Ising chain, with J₁, J₂, J₄, K, L and h

An infinite chain has spins σ = ±1. The energy is the sum over i of w = J₁σᵢ₋₁σᵢ + J₂σᵢ₋₂σᵢ + J₄σᵢ₋₄σᵢ + Kσᵢ₋₂σᵢ₋₁σᵢ + Lσᵢ₋₄σᵢ₋₃σᵢ₋₁σᵢ − hσᵢ. Bound the least energy per site, E₀, over all sequences, for (J₁, J₂, J₄, K, L, h) = (4, 4, 2, −2, 1, 9), (−4, 1, 3, 1, 2, 2) and (−4, 4, 2, 2, 1, 1).

A sequence is a walk v → v′ on 16 states, the last four symbols, and w(x) is the cost of appending x. For any function u, u(v′) − u(v) telescopes, so E₀ ≥ min [w + u(v′) − u(v)] over all steps. Any cycle's mean cost is an upper bound, and the best u reaches the minimum mean cycle.

For (4, 4, 2, −2, 1, 9), no step is cheaper than appending + to −−−−, so E₀ ≥ −4 − 4 − 2 − 2 − 1 − 9 = −22. Let fₖ(v) = min [w + fₖ₋₁(v′)], with f₀ = 0, be the least cost of k steps from v.

v | w(+) | w(−) | f₁ | f₂ | f₃ | f₄ | f₅
++++ | 0 | 0 | 0 | −6 | −12 | −18 | −22
+++− | −6 | 6 | −6 | −12 | −18 | −22 | −28
++−+ | −4 | 4 | −4 | −6 | −12 | −18 | −22
++−− | −18 | 18 | −18 | −24 | −28 | −34 | −34
+−++ | −2 | 2 | −2 | −8 | −10 | −14 | −20
+−+− | −4 | 4 | −4 | −16 | −22 | −26 | −32
+−−+ | −6 | 6 | −6 | −10 | −16 | −16 | −22
+−−− | −16 | 16 | −16 | −24 | −28 | −34 | −34
−+++ | −6 | 6 | −6 | −6 | −12 | −18 | −24
−++− | −8 | 8 | −8 | −12 | −16 | −20 | −26
−+−+ | −10 | 10 | −10 | −12 | −18 | −20 | −24
−+−− | −20 | 20 | −20 | −26 | −30 | −36 | −36
−−++ | −4 | 4 | −4 | −10 | −10 | −16 | −22
−−+− | −10 | 10 | −10 | −20 | −22 | −28 | −30
−−−+ | −8 | 8 | −8 | −12 | −18 | −18 | −24
−−−− | −22 | 22 | −22 | −30 | −34 | −40 | −40

Cutting the walk into free pieces of k steps gives E₀ ≥ min fₖ/k = −22, −15, −34/3, −10, −8. Karp's algorithm finds the cycle (++++−−), which gives E₀ ≤ −14/3, leaving gaps of 65%, 39%, 25%, 20%, 13%. Gaps are relative to the full range of the energy per site, from the minimum to the maximum mean cycle, 80/3. Take u = min [fₖ + (14/3)k] over k = 0 to 5. Then no excess Δ = w + u(v′) − u(v) + 14/3 is negative:

v | u | Δ(+) | Δ(−)
++++ | 0 | 14/3 | 0
+++− | −14/3 | 10/3 | 0
++−+ | 0 | 2/3 | 0
++−− | −46/3 | 0 | 68/3
+−++ | 0 | 4/3 | 10/3
+−+− | −26/3 | 4 | 0
+−−+ | −2 | 0 | 2
+−−− | −46/3 | 0 | 44/3
−+++ | −4/3 | 0 | 22/3
−++− | −10/3 | 0 | 2/3
−+−+ | −16/3 | 0 | 34/3
−+−− | −52/3 | 0 | 80/3
−−++ | −2/3 | 0 | 6
−−+− | −32/3 | 0 | 8
−−−+ | −4 | 0 | 6
−−−− | −64/3 | 0 | 80/3

Δ vanishes along ++−− → +−−+ → −−++ → −+++ → ++++ → +++− → ++−−, which repeats (++++−−), so E₀ = (J₁ − J₂ − J₄ + K − L − h)/3 = −14/3. No other cycle ties. A cheapest fault, …(++++−−) +−++++−− (++++−−)…, pays 2 on +−−+ → −−+− and 4/3 on +−++ → −+++, or 10/3 in all. Now vary h ≥ 0 alone. As E₀ is concave, certificates at the crossings and limits (not shown) prove the whole table.

a ground state | E₀ | range
(+−−) | (h − 13)/3 | 0 ≤ h ≤ 1
(++−+−−+−) | −4 | 1 ≤ h ≤ 7
(++++−−) | (−5 − h)/3 | 7 ≤ h ≤ 13
(++++−) | (9 − 3h)/5 | 13 ≤ h ≤ 18
(+) | 9 − h | h ≥ 18

For (−4, 1, 3, 1, 2, 2), no step is cheaper than appending + to −+−+, so E₀ ≥ −4 − 1 − 3 − 1 − 2 − 2 = −13.

v | w(+) | w(−) | f₁ | f₂ | f₃ | f₄ | f₅ | f₆ | f₇
++++ | 1 | −1 | −1 | −4 | −7 | −14 | −17 | −26 | −31
+++− | 3 | −3 | −3 | −6 | −13 | −16 | −25 | −30 | −39
++−+ | −3 | 3 | −3 | −6 | −15 | −16 | −19 | −24 | −29
++−− | 3 | −3 | −3 | −10 | −13 | −22 | −27 | −36 | −37
+−++ | −3 | 3 | −3 | −12 | −13 | −16 | −19 | −26 | −29
+−+− | 7 | −7 | −7 | −8 | −15 | −18 | −27 | −32 | −41
+−−+ | −7 | 7 | −7 | −12 | −21 | −22 | −25 | −28 | −35
+−−− | 7 | −7 | −7 | −10 | −19 | −24 | −33 | −34 | −37
−+++ | −9 | 9 | −9 | −10 | −13 | −16 | −23 | −26 | −35
−++− | 1 | −1 | −1 | −4 | −11 | −14 | −23 | −28 | −37
−+−+ | −13 | 13 | −13 | −16 | −25 | −26 | −29 | −32 | −39
−+−− | 1 | −1 | −1 | −8 | −11 | −20 | −25 | −34 | −35
−−++ | −5 | 5 | −5 | −14 | −15 | −18 | −21 | −28 | −31
−−+− | −3 | 3 | −3 | −16 | −19 | −28 | −29 | −32 | −35
−−−+ | −9 | 9 | −9 | −14 | −23 | −24 | −27 | −30 | −37
−−−− | −3 | 3 | −3 | −12 | −17 | −26 | −27 | −30 | −33

So E₀ ≥ min fₖ/k = −13, −8, −25/3, −7, −33/5, −6, −41/7. Karp's algorithm finds the cycle (++++−−−−), which gives E₀ ≤ −5, leaving gaps of 53%, 20%, 22%, 13%, 11%, 6.7%, 5.7%. Gaps are relative to the full range, 15. Take u = min [fₖ + 5k] over k = 0 to 7. Then no excess Δ = w + u(v′) − u(v) + 5 is negative:

v | u | Δ(+) | Δ(−)
++++ | 0 | 6 | 0
+++− | −4 | 12 | 0
++−+ | 0 | 0 | 2
++−− | −6 | 8 | 0
+−++ | −2 | 0 | 8
+−+− | −6 | 8 | 0
+−−+ | −6 | 0 | 10
+−−− | −8 | 12 | 0
−+++ | −4 | 0 | 14
−++− | −2 | 8 | 0
−+−+ | −10 | 0 | 22
−+−− | −4 | 4 | 0
−−++ | −4 | 0 | 12
−−+− | −8 | 0 | 12
−−−+ | −8 | 0 | 14
−−−− | −6 | 0 | 8

Δ vanishes along −−−− → −−−+ → −−++ → −+++ → ++++ → +++− → ++−− → +−−− → −−−−, which repeats (++++−−−−), so E₀ = (J₁ − 2J₄)/2 = −5. No other cycle ties. A cheapest fault, …(++++−−−−) +++++−−−− (++++−−−−)…, pays 6 on ++++ → ++++. Now vary h ≥ 0 alone.

a ground state | E₀ | range
(++++−−−−) | −5 | 0 ≤ h ≤ 6
(++++−) | (−7 − 3h)/5 | 6 ≤ h ≤ 11
(+) | 3 − h | h ≥ 11

For (−4, 4, 2, 2, 1, 1), no step is cheaper than appending + to −+−+, so E₀ ≥ −4 − 4 − 2 − 2 − 1 − 1 = −14.

v | w(+) | w(−) | f₁ | f₂ | f₃ | f₄ | f₅ | f₆ | f₇ | f₈
++++ | 4 | −4 | −4 | −10 | −12 | −18 | −20 | −30 | −30 | −34
+++− | 6 | −6 | −6 | −8 | −14 | −16 | −26 | −26 | −30 | −32
++−+ | −8 | 8 | −8 | −10 | −14 | −16 | −22 | −24 | −34 | −34
++−− | 2 | −2 | −2 | −8 | −10 | −20 | −20 | −24 | −26 | −32
+−++ | 2 | −2 | −2 | −6 | −8 | −14 | −16 | −26 | −26 | −30
+−+− | 8 | −8 | −8 | −8 | −18 | −18 | −26 | −26 | −30 | −32
+−−+ | −10 | 10 | −10 | −10 | −14 | −16 | −22 | −24 | −34 | −34
+−−− | 4 | −4 | −4 | −8 | −18 | −18 | −22 | −24 | −30 | −32
−+++ | −2 | 2 | −2 | −6 | −12 | −14 | −20 | −24 | −32 | −32
−++− | 4 | −4 | −4 | −6 | −12 | −14 | −24 | −24 | −28 | −30
−+−+ | −14 | 14 | −14 | −16 | −20 | −22 | −28 | −30 | −40 | −40
−+−− | 0 | 0 | 0 | −10 | −10 | −18 | −18 | −22 | −24 | −34
−−++ | 0 | 0 | 0 | −4 | −6 | −12 | −14 | −24 | −24 | −32
−−+− | 2 | −2 | −2 | −12 | −14 | −18 | −20 | −26 | −28 | −38
−−−+ | −12 | 12 | −12 | −12 | −16 | −18 | −24 | −26 | −36 | −36
−−−− | −2 | 2 | −2 | −14 | −14 | −18 | −20 | −26 | −28 | −38

So E₀ ≥ min fₖ/k = −14, −8, −20/3, −11/2, −28/5, −5, −40/7, −5. Karp's algorithm finds the cycle (++−−−−), which gives E₀ ≤ −4, leaving gaps of 67%, 27%, 18%, 10%, 11%, 6.7%, 11%, 6.7%. Gaps are relative to the full range, 15. Take u = min [fₖ + 4k] over k = 0 to 8. Then no excess Δ = w + u(v′) − u(v) + 4 is negative:

v | u | Δ(+) | Δ(−)
++++ | −6 | 8 | 0
+++− | −6 | 10 | 0
++−+ | −6 | 0 | 12
++−− | −4 | 4 | 0
+−++ | −2 | 4 | 0
+−+− | −6 | 6 | 0
+−−+ | −6 | 0 | 14
+−−− | −6 | 6 | 0
−+++ | −4 | 0 | 4
−++− | −4 | 6 | 0
−+−+ | −12 | 0 | 24
−+−− | −2 | 0 | 0
−−++ | 0 | 0 | 0
−−+− | −6 | 0 | 6
−−−+ | −8 | 0 | 18
−−−− | −6 | 0 | 6

Δ vanishes along −−−− → −−−+ → −−++ → −++− → ++−− → +−−− → −−−−, which repeats (++−−−−), so E₀ = (J₁ − J₂ − J₄ − K − L + h)/3 = −4. Other cycles, such as (++++−−−−), have no excess either. In all, 10 steps on 9 states lie on such cycles. The largest eigenvalue of their adjacency matrix is the root 1.1049 of x⁸ − x² − 1, whose logarithm, 0.100, is the residual entropy per site. Now vary L alone.

a ground state | E₀ | range
(+++−−−) | (3L − 10)/3 | L ≤ −11/12
(+++−−−−) | (3L − 27)/7 | −11/12 ≤ L ≤ −1/3
(++++−−−−) | −4 | −1/3 ≤ L ≤ 1
(++−−−−) | (−11 − L)/3 | 1 ≤ L ≤ 5/2
(++−−) | −2 − L | L ≥ 5/2